A ladder of bounds on the lowest ¹A₁, ³A₁ and ³B₂ levels of BeHe₂⁶⁺ (isosceles triangle with apex angle 90°, R = 1.5 bohr)

Two electrons move in the continuum around fixed nuclei: He(1) and He(2) are each a distance R from Be, at an angle of 90°, where R = 1.5. In atomic units Ĥ = h₁ + h₂ + 1/r₁₂, with h = −∇²/2 − 2/r_He(1) − 4/r_Be − 2/r_He(2). Energies omit the nuclear repulsion, 2·8/1.5 + 4/2.1213 ≈ 12.552. The point group is C2v, with He(1) at (0, 1.06, −0.53), Be at (0, 0, 0.53) and He(2) at (0, −1.06, −0.53). In each of the sectors ¹A₁ (totally symmetric), ³A₁ and ³B₂ (transforming like y), the levels are E₀ ≤ E₁ ≤ …, with each multiplet counted once. Enclose E₀.

Bounds are rounded outwards (lower ones and ρ down, upper ones up). Percentage gaps come from the printed numbers.

The simplest bound unites the centres. With the hydrogen-like g_A = −∇²/2 − 8/r_A, h = (1/4)g_He(1) + (1/2)g_Be + (1/4)g_He(2), so dropping the repulsion and filling each g's shells gives at least −64 for singlets (1s²) and −40 for triplets (1s 2s). The states of h below −2.59 are counted by the eigenvalues above 1 of its Birman–Schwinger kernel. Expanding that in 1518 Sturmians, with a bound on the rest, shows that eigenvalue number 13 is at most 0.956, so there are only 12: 6×a₁ + 3×b₂ + 2×b₁ + a₂. Gaussian orbitals |i⟩ approximate those, and 2×b₁ + 6×a₁ + 4×b₂ + a₂ more, marked °, allow for correlation. Bounds on their residuals prove h ≥ Σ eᵢ|i⟩⟨i| − 2.59(1 − P), where P projects on all 25. These are the main ones used below, with their radius about the centre of charge, their mean inverse distance from each kind of centre (which shows where they sit) and their e:

orbital | √⟨r²⟩ | ⟨1/r_He(1)⟩ | ⟨1/r_Be⟩ | e
1a₁ | 0.669 | 0.68 | 3.98 | −10.686
2a₁ | 1.15 | 1.21 | 0.95 | −5.880
1b₂ | 1.25 | 1.26 | 0.82 | −5.597
3a₁ | 1.5 | 0.62 | 1.06 | −4.033
2b₂ | 1.4 | 0.82 | 1.02 | −3.824
4a₁ | 1.5 | 0.85 | 0.99 | −3.510
5a₁ | 1.7 | 0.69 | 0.70 | −3.255
3b₂ | 2.3 | 0.56 | 0.56 | −2.688
4b₂° | 1.3 | 1.04 | 0.90 | −1.754

¹A₁ has 12·13/2 (a₁⊗a₁) + 7·8/2 (b₂⊗b₂) + 4·5/2 (b₁⊗b₁) + 2·3/2 (a₂⊗a₂) = 119 configurations. ³A₁ has 12·11/2 (a₁⊗a₁) + 7·6/2 (b₂⊗b₂) + 4·3/2 (b₁⊗b₁) + 2·1/2 (a₂⊗a₂) = 94 configurations. ³B₂ has 12·7 (a₁⊗b₂) + 4·2 (b₁⊗a₂) = 92 configurations. Without repulsion a configuration has its bare energy, the sum of its e. A state with an electron outside P is only known to lie above −10.686 − 2.59 = −13.276, a ceiling on every bound from these orbitals. Bazley's projection restores part of the repulsion: by Cauchy–Schwarz, 1/r₁₂ is at least the operator that is (Q r₁₂ Q)⁻¹ on a set Q of configurations and 0 elsewhere, so that replacement lowers every level.

Alone in Q, a configuration is lifted by 1/⟨r₁₂⟩, which is less than its true ⟨1/r₁₂⟩, while the others stay at their bare energies. The lowest few are:

sector | configuration | bare | ⟨r₁₂⟩ | bare + 1/⟨r₁₂⟩ | ⟨1/r₁₂⟩
¹A₁ | (1a₁)² | −10.686 − 10.686 = −21.372 | 0.5508 | −19.56 | 2.49
¹A₁ | 1a₁ 2a₁ | −10.686 − 5.880 = −16.566 | 1.367 | −15.83 | 0.946
¹A₁ | 1a₁ 3a₁ | −10.686 − 4.033 = −14.719 | 1.268 | −13.93 | 1.07
¹A₁ | 1a₁ 4a₁ | −10.686 − 3.510 = −14.196 | 1.534 | −13.54 | 0.929
³A₁ | 1a₁ 2a₁ | −10.686 − 5.880 = −16.566 | 1.413 | −15.86 | 0.805
³A₁ | 1a₁ 3a₁ | −10.686 − 4.033 = −14.719 | 1.323 | −13.96 | 0.909
³A₁ | 1a₁ 4a₁ | −10.686 − 3.510 = −14.196 | 1.556 | −13.55 | 0.774
³A₁ | 1a₁ 5a₁ | −10.686 − 3.255 = −13.941 | 1.835 | −13.40 | 0.659
³B₂ | 1a₁ 1b₂ | −10.686 − 5.597 = −16.283 | 1.448 | −15.59 | 0.785
³B₂ | 1a₁ 2b₂ | −10.686 − 3.824 = −14.510 | 1.371 | −13.78 | 0.906
³B₂ | 1a₁ 3b₂ | −10.686 − 2.688 = −13.374 | 2.237 | −12.93 | 0.541
³B₂ | 1a₁ 4b₂° | −10.686 − 1.754 = −12.440 | 1.483 | −11.77 | 0.809

With Q made of all configurations of the lowest orbitals (11 s in all), each sector's first two levels are bounded as follows:

orbitals | size of Q in ¹A₁ | E₀ ≥ | E₁ ≥ | size of Q in ³A₁ | E₀ ≥ | E₁ ≥ | size of Q in ³B₂ | E₀ ≥ | E₁ ≥
1 | 1 | −19.557 | −16.566 | 0 | −16.566 | −14.719 | 0 | −16.283 | −14.510
2 | 3 | −19.526 | −15.812 | 1 | −15.859 | −14.719 | 0 | −16.283 | −14.510
3 | 4 | −19.525 | −15.807 | 1 | −15.859 | −14.719 | 2 | −15.592 | −14.510
4 | 5 | −19.523 | −15.806 | 1 | −15.859 | −14.719 | 2 | −15.592 | −14.510
6 | 10 | −19.504 | −15.799 | 4 | −15.849 | −14.196 | 6 | −15.571 | −13.744
9 | 20 | −19.468 | −15.762 | 11 | −15.826 | −13.948 | 11 | −15.569 | −13.740
12 | 31 | −19.461 | −15.755 | 19 | −15.821 | −13.944 | 20 | −15.557 | −13.739
18 | 67 | −19.394 | −15.741 | 49 | −15.812 | −13.903 | 48 | −15.549 | −13.688
25 | 119 | −19.252 | −15.699 | 94 | −15.795 | −13.879 | 92 | −15.532 | −13.663

For a normalized ψ of K symmetrized correlated Gaussians, λ = ⟨Ĥ⟩ is an upper bound and r = (Ĥ − λ)ψ is the residual. If λ < ρ ≤ E₁, then (Ĥ − E₀)(Ĥ − ρ) ≥ 0, which gives Temple's E₀ ≥ λ − ‖r‖²/(ρ − λ). Even with half its kinetic energy, h is certified to stay above −21. So with T the electrons' kinetic energy and any s > 0, Ĥ + c ≥ (T + s)/2 for c = 42 + s/2. Dividing the product by Ĥ + c discounts the residual's short wavelengths, and gives the weighted bound E₀ ≥ λ − μ(ρ + c)/(ρ − λ) for a certified μ ≥ 2⟨r|(T + s)⁻¹|r⟩. Both norms are rounded up far enough to cover the rounding of λ.

¹A₁ has ρ = −15.699, s = 10 and c = 47:

K | λ | ‖r‖² | μ | Temple's bound | weighted bound | seconds
2 | −18.686 | 119 | 0.719 | −58.6 | −26.221 | 0.1
4 | −18.938 | 83.3 | 0.209 | −44.7 | −20.958 | 0.2
8 | −19.020 | 41.7 | 0.0451 | −31.6 | −19.446 | 0.4
16 | −19.0373 | 18.7 | 0.00663 | −24.64 | −19.0995 | 1.1
32 | −19.03994 | 8.23 | 0.000647 | −21.51 | −19.04601 | 2.2
64 | −19.040197 | 2.73 | 4.68×10⁻⁵ | −19.858 | −19.040636 | 6.2
128 | −19.0402134 | 1.23 | 4.24×10⁻⁶ | −19.409 | −19.0402532 | 20

In the last row ρ − λ = 3.3412134, so the weighted bound subtracts 4.24×10⁻⁶·31.301/3.3412134 ≤ 0.0000398.

³A₁ has ρ = −13.879, s = 10 and c = 47:

K | λ | ‖r‖² | μ | Temple's bound | weighted bound | seconds
4 | −15.651 | 57.2 | 0.217 | −48.0 | −19.708 | 0.2
8 | −15.741 | 37.7 | 0.0659 | −36.0 | −16.914 | 0.4
16 | −15.774 | 17.4 | 0.0174 | −24.96 | −16.079 | 0.9
32 | −15.7823 | 9.54 | 0.00251 | −20.80 | −15.8260 | 2.0
64 | −15.78335 | 3.49 | 0.000269 | −17.62 | −15.78803 | 6.1
128 | −15.783458 | 1.39 | 3.20×10⁻⁵ | −16.514 | −15.784015 | 19
256 | −15.783469 | 0.814 | 5.83×10⁻⁶ | −16.211 | −15.783571 | 69

In the last row ρ − λ = 1.904469, so the weighted bound subtracts 5.83×10⁻⁶·33.121/1.904469 ≤ 0.000102.

³B₂ has ρ = −13.663, s = 10 and c = 47:

K | λ | ‖r‖² | μ | Temple's bound | weighted bound | seconds
4 | −15.367 | 56.8 | 0.249 | −48.8 | −20.239 | 0.2
8 | −15.481 | 38.0 | 0.0750 | −36.4 | −16.857 | 0.4
16 | −15.514 | 17.7 | 0.0146 | −25.08 | −15.777 | 0.8
32 | −15.5213 | 7.30 | 0.00200 | −19.45 | −15.5572 | 1.9
64 | −15.52218 | 3.57 | 0.000205 | −17.45 | −15.52586 | 5.5
128 | −15.522260 | 1.53 | 2.23×10⁻⁵ | −16.346 | −15.522660 | 19
256 | −15.5222679 | 0.785 | 3.73×10⁻⁶ | −15.945 | −15.5223348 | 68

In the last row ρ − λ = 1.8592679, so the weighted bound subtracts 3.73×10⁻⁶·33.337/1.8592679 ≤ 0.0000669.

Here are the lower bounds together. In brackets is each one's gap to the best upper bound, relative to the ionization energy (the ion's ground energy, from a separate trial function, less this level's upper bound: −10.683 + 19.040 = 8.357 for ¹A₁, −10.683 + 15.783 = 5.100 for ³A₁, −10.683 + 15.522 = 4.839 for ³B₂).

method | ¹A₁ | ³A₁ | ³B₂
united centres | −64 (538%) | −40 (475%) | −40 (506%)
bare | −21.372 (28%) | −16.566 (15%) | −16.283 (16%)
Bazley, one configuration | −19.557 (6.2%) | −15.859 (1.5%) | −15.593 (1.5%)
Bazley, 25 orbitals | −19.252 (2.5%) | −15.795 (0.23%) | −15.532 (0.20%)
Temple | −19.409 (4.4%) | −16.211 (8.4%) | −15.945 (8.7%)
weighted | −19.0402532 (0.00048%) | −15.783571 (0.0020%) | −15.5223348 (0.0014%)
E₀ ∈ | [−19.0402532, −19.0402134] | [−15.783571, −15.783469] | [−15.5223348, −15.5222679]

³A₁ − ¹A₁ is in [3.2566424, 3.2567842], and the first row whose bound on ³A₁ proves that order is "bare". ³B₂ − ¹A₁ is in [3.5178786, 3.5179853], and the first row whose bound on ³B₂ proves that order is "bare". Adding at least 12.552 for the centres puts ¹A₁ above −6.489, at least 7.108 above separated ground-state Be²⁺ + He²⁺ + He²⁺ (at most −(4 − 5/16)² ≤ −13.597, by a screened 1s² trial function). Adding at least 12.552 for the centres puts ³A₁ above −3.232, at least 6.768 above separated ground-state Be³⁺ + He⁺ + He²⁺ (−8 − 2 = −10). The lowest triplet is ³A₁, as the same methods give ³B₂ ≥ −15.5223348, ³B₁ ≥ −14.217 and at least −13.276 in every other sector. The last trial functions have these means, which are not bounds (Σ runs over the electrons, and equivalent centres are averaged):

state | kinetic energy | r₁₂ | 1/r₁₂ | Σ1/r_He(1) | Σ1/r_Be
¹A₁ | 13.487 | 0.630 | 2.163 | 1.363 | 7.310
³A₁ | 10.505 | 1.49 | 0.753 | 1.909 | 4.852
³B₂ | 10.560 | 1.53 | 0.731 | 1.978 | 4.725